Two electrons in a prolate quantum dot

Two electrons in a trap with frequencies 3, 3 and 1 have the relative Hamiltonian H = p² + ¼[9(x² + y²) + z²] + λ/r on ℝ³, in oscillator units, with λ = 4. E₁ ≤ E₂ ≤ … are its singlet levels that are even in z, with angular momentum 0 about that axis.

Bounds, including ρ, are rounded outwards (lower ones down, upper ones up). Gaps come from the printed numbers.

At λ = 0, the levels (i + ½) + 3(j + 1), with i even and j = 0, 2, …, begin with 3.5 at (0, 0), 5.5 at (2, 0), 7.5 at (4, 0), 9.5 at (0, 2), 9.5 at (6, 0) and 11.5 at (2, 2). The tangent 4/r ≥ 6/2.06 − 2r²/2.06³ takes 0.91514 off each squared trap frequency, leaving modes 0.2913 and 2.8434. So E₁ ≥ 5.901 from 2.9126 + 0.5 × 0.2913 + 1 × 2.8434 and E₂ ≥ 6.484 from 2.9126 + 2.5 × 0.2913 + 1 × 2.8434.

Trial functions are rᵏ Y(l, m = 0) exp(−0.425r²), with θ the angle from the z axis and |l| ≤ k ≤ D. H sends rᵏ to [l(l + 1) − k(k + 1)]rᵏ⁻² + λrᵏ⁻¹ + (1.7k + 2.55)rᵏ + (1.5275 − 2 cos²θ)rᵏ⁺², and between l = 0, 2 and 4, cos²θ has diagonal 1/3, 11/21, 39/77 and couplings √(4/45) and √(16/245).

Levels rise with λ, and if Eₙ₊₁ ≥ ρ, a state with mean η < ρ and variance σ² proves Eₙ ≥ η − σ²/(ρ − η). So start from E₆ ≥ 11.5, and raise λ while the Ritz value of E₅ (D = 28) stays under that.
λ | Ritz values just below η | η − σ²/(ρ − η) | from here on
2.6 | 5.77, 7.19, 8.82, 10.60 | 11.4609 − (6.0×10⁻⁷)/(11.5 − 11.4609) | E₅ ≥ 11.46
4 | 6.61, 8.06, 9.55 | 11.1977 − (3.6×10⁻⁶)/(11.46 − 11.1977) | E₄ ≥ 11.197

At λ = 4, take ρ = 11.197. On the lowest three Ritz vectors, each negative eigenvalue μ of H − ρ against (H − ρ)² gives one of Lehmann's lower bounds ρ + 1/μ, from E₃ down. E₁'s gap is relative to its Coulomb shift 3.11.
D | functions | E₃ | E₂ | E₁ | σ² for E₁ | gap | time
4 | 9 | [8.28, 11.56] | [6.56, 8.63] | ≤ 6.733 | 0.75 | – | 10 ms
6 | 16 | [8.45, 10.30] | [6.71, 8.25] | [5.83, 6.64] | 0.24 | 26% | 10 ms
8 | 25 | [8.74, 9.81] | [7.76, 8.11] | [6.595, 6.615] | 0.057 | 0.64% | 10 ms
12 | 49 | [9.41, 9.57] | [8.0493, 8.0592] | [6.61007, 6.61045] | 0.0016 | 0.012% | 30 ms
16 | 81 | [9.5404, 9.5482] | [8.05732, 8.05759] | [6.6103597, 6.6103661] | 2.9×10⁻⁵ | 0.00021% | 40 ms
24 | 169 | [9.5475750, 9.5475795] | [8.057548750, 8.057548824] | [6.610365014, 6.610365016] | 4.5×10⁻⁹ | 6.4×10⁻⁸% | 0.11 s
Neither 5.5 nor 6.484 could have served as Temple's ρ for E₁. E₁'s trial state has weights 0.4605, 0.4210, 0.0998, 0.0162, 0.0022, 0.0003 in l = 0, 2, 4, 6, 8, 10, and under 0.0001 in each other l.